Is there a gap in a weighted Motzkin chain?

Each site of an infinite chain has the states |0⟩, |u⟩, |d⟩, and H = Σhᵢ, where hᵢ acts on 2 consecutive sites as P₁ + P₂ + P₃ + P₄, with orthogonal projectors on
P₁: |0u⟩ − 3|u0⟩
P₂: 2|d0⟩ − |0d⟩
P₃: |00⟩ − 3|ud⟩
P₄: |du⟩
Bound Δ, the infimum of the positive spectrum over all finite defects and domain walls between zero-energy states.

All bounds are rounded outwards (lower ones down, upper ones up). The percentage width comes from the printed bounds, as does the percentage after “at least”, which is rounded down.

The moves conserve the count N(u) − N(d). Up to period 3, the repeating patterns on which no term acts are u and d.

Upper bounds. H maps a finite defect in such patterns only to other shapes and positions of it, and any positive level among these is at least Δ (z is the Bloch phase per step, tried at ±1). A search of hundreds of defects for low levels gave these examples:
- …uuu 0 uuu… only hops, in steps of 1. On it 10H = 10 − 3z − 3z⁻¹. At z = 1 this is 2/5.
- …ddd 0 ddd… only hops, in steps of 1. On it 5H = 5 − 2z − 2z⁻¹. At z = 1 this is 1/5.

On 3 sites, h₁+h₂ splits the strings on which it acts into connected classes:
000 0ud u0d ud0: [[2,−3,0,−3], [−3,10,−3,0], [0,−3,11,−4], [−3,0,−4,17]]/10, characteristic polynomial 200x⁴ − 800x³ + 1000x² − 400x + 9, eigenvalues 0.0239, 0.783, 1.22, 1.98
00u 0u0 u00 uud udu: [[2,−3,0,0,−3], [−3,10,−3,0,0], [0,−3,10,−3,0], [0,0,−3,9,0], [−3,0,0,0,19]]/10, characteristic polynomial (x − 1)(10000x⁴ − 40000x³ + 49100x² − 18200x + 729), eigenvalues 0.0454, 0.577, 1, 1.42, …
00d 0d0 udd d00 dud: [[3,−4,−3,0,0], [−4,10,0,−4,0], [−3,0,9,0,0], [0,−4,0,9,−3], [0,0,0,−3,19]]/10, characteristic polynomial (x − 1)(2500x⁴ − 10000x³ + 12100x² − 4200x + 9), eigenvalues 0.00216, 0.595, 1, 1.41, …
0uu u0u uu0: [[1,−3,0], [−3,10,−3], [0,−3,9]]/10, eigenvalues 0, 7/10, 13/10
0du d0u du0: [[12,−4,0], [−4,9,−3], [0,−3,19]]/10, characteristic polynomial (x − 2)(50x² − 100x + 41), eigenvalues (10 − 3√2)/10, (10 + 3√2)/10, 2
0dd d0d dd0: [[1,−2,0], [−2,5,−2], [0,−2,4]]/5, eigenvalues 0, 3/5, 7/5
duu (and 1 more with this spectrum): 1

A short certificate, checked exactly, is M = 0.1{h₁,h₂} + 0.52{h₂,h₃} + 0.38{h₃,h₄} + 0.1{h₁,h₃} + 0.9{h₂,h₄} + {h₁,h₄} + ΣᵢΣ_P aᵢ(P) Pᵢ ≥ 0, where h = ΣP:
projector | a₁, a₂, a₃, a₄ | 1 − Σa
P₁ | 0.07, 0.35, 0.4, 0.07 | 0.11
P₂ | 0.02, 0.27, 0.5, 0.1 | 0.11
P₃ | 0.21, 0.53, 0.11, 0.04 | 0.11
P₄ | 0.04, 0.08, 0.53, 0.24 | 0.11
The anticommutators have total weight 1 at each distance up to 3, as in H², and farther terms commute and have products ≥ 0. So the translates of M add up to at most H² − 0.11H, and Δ ≥ 0.11.

Lower bounds. Let εₘ be the least nonzero level of m consecutive terms with open ends. Terms more than 1 apart commute, so their products are ≥ 0, and ‖h‖ ≤ 1. Squaring the block and adding its translates, as Knabe did, then gives Δ ≥ (mεₘ − 1)/(m − 1), which no length below makes positive. More flexibly, a semidefinite program makes Σᵢⱼhᵢhⱼ/(m − |i − j|) − γΣhᵢ/m + Y⊗1 − 1⊗Y ≥ 0 on the block, where Y acts on the excited states of m − 1 terms, within each class of strings that they connect. Over all translates Y cancels and only distant products are missing, so H² ≥ γH and Δ ≥ γ.
m | largest matrix | εₘ ≥ | in the class of | unknowns in Y | γ | seconds
2 | 5 | 0.00215 | 00d | 4 | fails (≈ −0.95) | 0.02
3 | 12 | 0.00217 | 00dd | 54 | 0.143 | 0.07
4 | 30 | 0.00215 | 00ddd | 371 | 0.199999 | 0.2
5 | 76 | 0.00214 | 00dddd | – | not run | 0.04
6 | 196 | 0.00214 | 00ddddd | – | not run | 0.3

What mattered at m = 4. Each version of that inequality is limited by a worst block state (uncertified), whose products at distance 0, 1, … add up to about the best γ, in units of its energy. With Y = 0 it has 47, 50, 3, <1% of its energy on successive terms, whereas Y forces equal shares.
version | % of its energy in the leading parts of h | products by distance | γ
Y = 0 | P₃: 49, P₄: 45, P₂: 6 | 1.000, −1.333, 0.005, 0.0002 | none
no products beyond distance 1 | P₂: 64, P₃: 24, P₄: 7, P₁: 5 | 1.0000, −0.9228 | 0.0772
full | P₂: 100 | 1.000, −0.800, ≈0, ≈0 | 0.199999

So 0.199999 ≤ Δ ≤ 1/5, a width of under 0.001% of the upper bound. The level ε₆ ≤ 0.00215, with 47, 50, 3, <1, ≈0, ≈0% of its energy on successive terms, lies at least 98% below Δ: the ends put it inside the bulk gap.